Anticommutation bounds for the Kitaev–Γ model on a 10-site fragment of the square lattice

With Pauli matrices X, Y, Z on 10 sites, H is the sum of
4XᵢXⱼ + YᵢZⱼ + ZᵢYⱼ on i–j = 1–3, 2–4, 5–8
4YᵢYⱼ + XᵢZⱼ + ZᵢXⱼ on i–j = 1–2, 3–4, 5–6, 7–9, 8–10
4ZᵢZⱼ + XᵢYⱼ + YᵢXⱼ on i–j = 4–5, 7–8, 9–10
Bound its lowest eigenvalue E₀.

Bounds, including those on the stars' eigenvalues, are rounded outwards (lower ones down, upper ones up). Percentages come from the printed bounds.

The 33 terms alone give E₀ ≥ −11×4 − 22×1 = −66. If strings P anticommute in pairs, (Σ cP)² = Σ c². Split H into such groups, and add up their minima:
  4X₁X₃ + 4Y₁Y₂ ≥ −√32
  Y₁Z₃ + X₁Z₂ ≥ −√2
  Z₁Y₃ + Z₃X₄ ≥ −√2
  4X₂X₄ + 4Y₃Y₄ + 4Z₄Z₅ ≥ −√48
  Y₂Z₄ + Z₁X₂ ≥ −√2
  Z₂Y₄ + X₃Z₄ + X₄Y₅ ≥ −√3
  4X₅X₈ + 4Y₈Y₁₀ + 4Z₇Z₈ ≥ −√48
  Y₅Z₈ + X₈Z₁₀ + X₇Y₈ ≥ −√3
  Z₅Y₈ + 4Y₅Y₆ + Y₄X₅ ≥ −√18
  X₅Z₆ ≥ −1
  Z₅X₆ ≥ −1
  4Y₇Y₉ + 4Z₉Z₁₀ ≥ −√32
  X₇Z₉ + Y₉X₁₀ ≥ −√2
  Z₇X₉ + Y₇X₈ ≥ −√2
  Z₈X₁₀ + X₉Y₁₀ ≥ −√2
So E₀ ≥ −2×√32 − 6×√2 − 2×√48 − 2×√3 − √18 − 2×1 ≥ −43.363.

Halving some terms between two groups does better:
  4X₁X₃ + 4Y₁Y₂ ≥ −√32
  Y₁Z₃ + Z₁X₂ ≥ −√2
  Z₁Y₃ + X₁Z₂ ≥ −√2
  4X₂X₄ + 4Y₃Y₄ + 2Z₄Z₅ ≥ −6
  Y₂Z₄ + Z₃X₄ + 0.5Y₄X₅ ≥ −1.5
  Z₂Y₄ + X₃Z₄ + 0.5X₄Y₅ ≥ −1.5
  2X₅X₈ + 4Y₅Y₆ + 2Z₄Z₅ ≥ −√24
  2X₅X₈ + 4Y₈Y₁₀ + 4Z₇Z₈ ≥ −6
  0.5Y₅Z₈ + Z₅X₆ + 0.5Y₄X₅ ≥ −√1.5
  0.5Y₅Z₈ + X₈Z₁₀ + X₇Y₈ ≥ −1.5
  0.5Z₅Y₈ + X₅Z₆ + 0.5X₄Y₅ ≥ −√1.5
  0.5Z₅Y₈ + Z₈X₁₀ + Y₇X₈ ≥ −1.5
  4Y₇Y₉ + 4Z₉Z₁₀ ≥ −√32
  X₇Z₉ + X₉Y₁₀ ≥ −√2
  Z₇X₉ + Y₉X₁₀ ≥ −√2
So E₀ ≥ −2×√32 − 4×√2 − 2×6 − 4×1.5 − √24 − 2×√1.5 ≥ −42.320.

Or split H into stars, each with half of each of one site's bonds. Their lowest eigenvalues are at least −3.071 for {1,2,3,7,9,10}, −3.916 for {4,5,8} and −2.001 for {6}, so E₀ ≥ −32.175.

From above, take a stabilizer state with X₁X₃ = Z₁Y₃ = X₂X₄ = Y₅Z₈ = Y₅Y₆ = X₄Y₅ = Z₇Z₈ = Z₉Z₁₀ = X₉Y₁₀ = −1. Then Y₁Z₃ = X₁X₃·Z₁Y₃ = +1 (frustrated) and Y₉X₁₀ = Z₉Z₁₀·X₉Y₁₀ = +1 (frustrated). The other 22 terms average 0, as each anticommutes with one of these (Y₂Z₄ with X₄Y₅, Z₂Y₄ with X₄Y₅, X₅X₈ with Y₅Y₆, Z₅Y₈ with Y₅Y₆, Y₁Y₂ with X₁X₃, X₁Z₂ with Z₁Y₃, Z₁X₂ with X₁X₃, Y₃Y₄ with X₁X₃, …). So E₀ ≤ −5×4 − 4×1 + 2×1 = −22.

Diagonalization certifies −28.96727 ≤ E₀ ≤ −28.96726. Relative to that upper bound, the groups are 46% off, the stars 11% and the stabilizer state 24%. A moment bound minimizes ⟨H⟩ requiring only ⟨O†O⟩ ≥ 0, for O in the span of 1 and:
  the 30 single Paulis (405 moments after symmetry): E₀ ≥ −62.358, 115% off
  the 33 terms, knowing only which anticommute (Lovász): E₀ ≥ −42.290, 46% off
  the terms, with their true products (438 moments): E₀ ≥ −31.105, 7.4% off
  + all strings on a site or bond (3483 moments, 10 s): E₀ ≥ −29.570, 2.1% off

Uncertified means of each type of term:
term | Lovász | last relaxation | a ground state
XX | −0.578 | −0.585 | −0.564
YZ | −0.578 | −0.233 | −0.173
ZY | −0.578 | 0.005 | −0.003
YY | −0.716 | −0.668 | −0.687
XZ | −0.716 | −0.138 | −0.107
ZX | −0.716 | −0.020 | −0.017
ZZ | −0.578 | −0.585 | −0.564
XY | −0.578 | −0.119 | −0.076
YX | −0.578 | −0.109 | −0.100